An exciton in a polarizable monolayer in a magnetic field

The Rytova–Keldysh attraction with screening length r₀ = 0.5 is v = ∫₀^∞ e^(−t) dt/√(r² + 0.25t²). In excitonic units the relative motion in the continuum plane has H = −½∇² + V, with V = −v + 0.005r² for equal masses and zero pseudomomentum in a field B = 0.2. Enclose E, the lowest level with angular momentum m = 3.

Bounds are rounded outwards (lower ones down, upper ones up), and coefficients so as to lower each tangent and raise the parabola. Gaps and percentages come from the printed numbers.

On radial functions, with measure r dr, H = −½(d²/dr² + (1/r)d/dr) + 4.5/r² + V. Near 0, v ≈ 2 ln(0.5615/r) + 4r, and far out v ≈ 1/r − 0.25/r³. Since V ≥ −1/r, the Coulomb level with no nodes, n = 7/2, gives E ≥ −1²/(2·3.5²) = −2/49. V is convex in 1/r, so it lies above its tangent at r = 5.2, 0.4025 − 2.382/r. Hence E ≥ 0.4025 − 2.382²/(2·3.5²) ≥ 0.1709. V is concave in r², so it lies below the parabola −0.2556 + 0.007511r² that touches at r = 5.8. Its frequency is ω = √0.015022, so E ≤ −0.2556 + 4ω ≤ 0.2347.

The positive function ψ = r³ (r + 34)^(122.4) exp(−3.81r) has
  Hψ/ψ = V − 7.25805 + 0.735/r + 478.944/(r + 34) − 7429.68/(r + 34)².
Interval arithmetic shows that this exceeds 0.208 everywhere, so by Barta's theorem E does too.
Some values, each from the unrounded v:
r | r·v | V | tangent | parabola | Hψ/ψ
0.2 | 0.538 | −2.69 | −11.5 | −0.255 | 1.38
0.5 | 0.755 | −1.51 | −4.36 | −0.254 | 0.344
1 | 0.881 | −0.876 | −1.98 | −0.248 | 0.220
3 | 0.977 | −0.281 | −0.392 | −0.188 | 0.224
4 | 0.986 | −0.167 | −0.193 | −0.135 | 0.218
5 | 0.991 | −0.0731 | −0.0739 | −0.0678 | 0.212
8 | 0.996 | 0.195 | 0.105 | 0.225 | 0.221
10 | 0.998 | 0.400 | 0.164 | 0.496 | 0.263
30 | 1.00 | 4.47 | 0.323 | 6.50 | 2.90

Temple's E ≥ ⟨H⟩ − variance/(ρ − ⟨H⟩) needs a floor ρ under all but one level of m = 3. The tangent at r = 6, with n = 9/2, gives 0.5379 − 3.141²/(2·4.5²) ≥ 0.2942. Counting nodes in a staircase below V gives ρ = 0.421. The trial φ = r³ (1 + 0.86r)exp(−0.86r) has Hφ = r³ (2.9584 − 0.318028r)exp(−0.86r) + Vφ, so ⟨H⟩ ≈ 0.2465 − 0.1976 + 0.1735 = 0.2224, the first term being kinetic, with variance 0.00339. Subtracting 0.00339/0.199 gives E ≥ 0.205.

Lehmann's and Ritz's bounds from r³ (1 + αr)exp(−αr), with a geometric sequence of α chosen afresh in each row. The moments (uncertified) are Ritz's, and the variance is that of the mixture with the highest Temple bound. Gaps are relative to the last ⟨v⟩.
functions | first α | ratio | ⟨r⟩ | ⟨v⟩ | variance | lower | upper | gap/⟨v⟩ | seconds, given the α
1 | 0.86 | – | 5.60 | 0.198 | 0.0034 | 0.205 | 0.223 | 0.091 | 0.006
2 | 1 | 1.2 | 5.46 | 0.198 | 0.0012 | 0.2113 | 0.2168 | 0.028 | 0.008
3 | 0.75 | 1.2 | 5.43 | 0.198 | 5.4e-4 | 0.2131 | 0.2155 | 0.012 | 0.009
5 | 0.9 | 1.2 | 5.42 | 0.198 | 1.1e-4 | 0.21452 | 0.21483 | 0.0016 | 0.01
8 | 0.6 | 1.2 | 5.42 | 0.198 | 1.0e-5 | 0.214750 | 0.214780 | 1.5e-4 | 0.02
12 | 0.5 | 1.2 | 5.42 | 0.198 | 8.0e-7 | 0.2147740 | 0.2147768 | 1.4e-5 | 0.02
17 | 0.3 | 1.2 | 5.42 | 0.198 | 7.0e-8 | 0.21477617 | 0.21477649 | 1.6e-6 | 0.04

So 0.21477617 ≤ E ≤ 0.21477649. Half of the variance comes from r < 9.0 with one function, and from r < 7.8 with 17. Relative to ⟨v⟩, the earlier lower bounds fall short of the best upper one by 129% (Coulomb), 22% (tangent) and 3.4% (Barta).

Some low levels:
m, level | tangent | parabola | lower | upper
0, 1 | −1.011 | −0.399 | −0.76096 | −0.76093
1, 1 | −0.1807 | −0.0594 | −0.14320 | −0.14319
0, 2 | −0.1807 | 0.1036 | −0.05813 | −0.05798
2, 1 | 0.0278 | 0.1036 | 0.06866 | 0.06868
1, 2 | 0.0278 | 0.2347 | 0.14084 | 0.14086
0, 3 | 0.0278 | 0.3542 | 0.21532 | 0.21581
So 2p lies at least 0.085 below 2s.